Is the ground state in a magnetic field rotationally symmetric?

(a) A particle in the plane has H = −∇² − BL + B²r²/4 + v, with L its angular momentum, B = 3 and v = r/4 + 8/r². Let E(m) be its lowest energy with L = m. Without a field the ground state has m = 0. Prove or refute that it still has.
(b) As in (a), with v = 4r + 8/r².

Bounds are rounded outwards (lower ones down, upper ones up). Differences and percentages come from the rounded numbers as printed.

(a) For ψ = rᵐe^(imθ)f(r) with m ≥ 0, f is a radial function in 2m + 2 dimensions with V = v + B²r²/4 − mB, and E(−m) = E(m) + 2mB.

For m = 5, V = 9r²/4 + r/4 − 15 + 8/r². Take f = φ = r⁶ e^(−6r), so that f′/φ = 6/r − 6. Averaging over the normalized φ², ⟨rⁿ⁺¹⟩/⟨rⁿ⟩ = (n + 24)/12, so ⟨1/r²⟩ = 72/253, ⟨1/r⟩ = 12/23, ⟨r⟩ = 2 and ⟨r²⟩ = 25/6. Then
  kinetic = ⟨36 − 72/r + 36/r²⟩ = 36 − 864/23 + 2592/253 = 2196/253
  potential = ⟨9r²/4 + r/4 − 15 + 8/r²⟩ = 75/8 + 1/2 − 15 + 576/253 = −5765/2024
and E(5) ≤ 2196/253 − 5765/2024 = 1073/184 < 5.84.

For m = 0, V = 9r²/4 + r/4 + 8/r². For real W(r), integrating ‖ψ′ + Wψ‖² by parts gives H = A†A + U, with A = d/dr + W and U = V + div W − W², where div W = W′ + W/r (it is enough to treat ψ that vanish near r = 0). As A†A ≥ 0, E(0) ≥ inf U, and a number lies under U if the difference can be written with no negative term. With W = ar, U = (9/4 − a²)r² + r/4 + 2a + 8/r², and inf U is largest near a = 0.510. For W = r,
  div W = 2 and W² = r²
  U = 5r²/4 + r/4 + 2 + 8/r²
  r²(U − 69/8) = 5r⁴/4 + r³/4 − 53r²/8 + 8 = r(r − 3/2)²(5r/4 + 4) + (41/16)(r − 72/41)² + 4/41 ≥ 0
so E(0) ≥ 69/8 > 8.62.

So the claim is false. Uncertified, the levels for m = 0 to 5 are 11.870, 9.394, 7.810, 6.819, 6.181 and 5.752. The proved E(0) − E(5) ≥ 8.62 − 5.84 = 2.78 is 45% of the numerical difference.

(b) For m = 4, V = 9r²/4 + 4r − 12 + 8/r². Take f = φ = r⁶ e^(−6r), so that f′/φ = 6/r − 6. Averaging over the normalized φ², ⟨rⁿ⁺¹⟩/⟨rⁿ⟩ = (n + 22)/12, so ⟨1/r²⟩ = 12/35, ⟨1/r⟩ = 4/7, ⟨r⟩ = 11/6 and ⟨r²⟩ = 253/72. Then
  kinetic = ⟨36 − 72/r + 36/r²⟩ = 36 − 288/7 + 432/35 = 36/5
  potential = ⟨9r²/4 + 4r − 12 + 8/r²⟩ = 253/32 + 22/3 − 12 + 96/35 = 20101/3360
and E(4) ≤ 36/5 + 20101/3360 = 44293/3360 < 13.19.

For m = 0, V = 9r²/4 + 4r + 8/r². With W = ar, U = (9/4 − a²)r² + 4r + 2a + 8/r², and inf U is largest near a = 0.655. For W = r,
  div W = 2 and W² = r²
  U = 5r²/4 + 4r + 2 + 8/r²
  r²(U − 14) = 5r⁴/4 + 4r³ − 12r² + 8 = (r − 4/3)²(5r²/4 + 22r/3 + 16/9) + (32/9)(r − 7/6)² ≥ 0
so E(0) ≥ 14.

So the claim is false. Uncertified, the levels for m = 0 to 5 are 17.300, 14.959, 13.726, 13.202, 13.076 and 13.169. The proved E(0) − E(4) ≥ 14 − 13.19 = 0.81 is 19% of the numerical difference.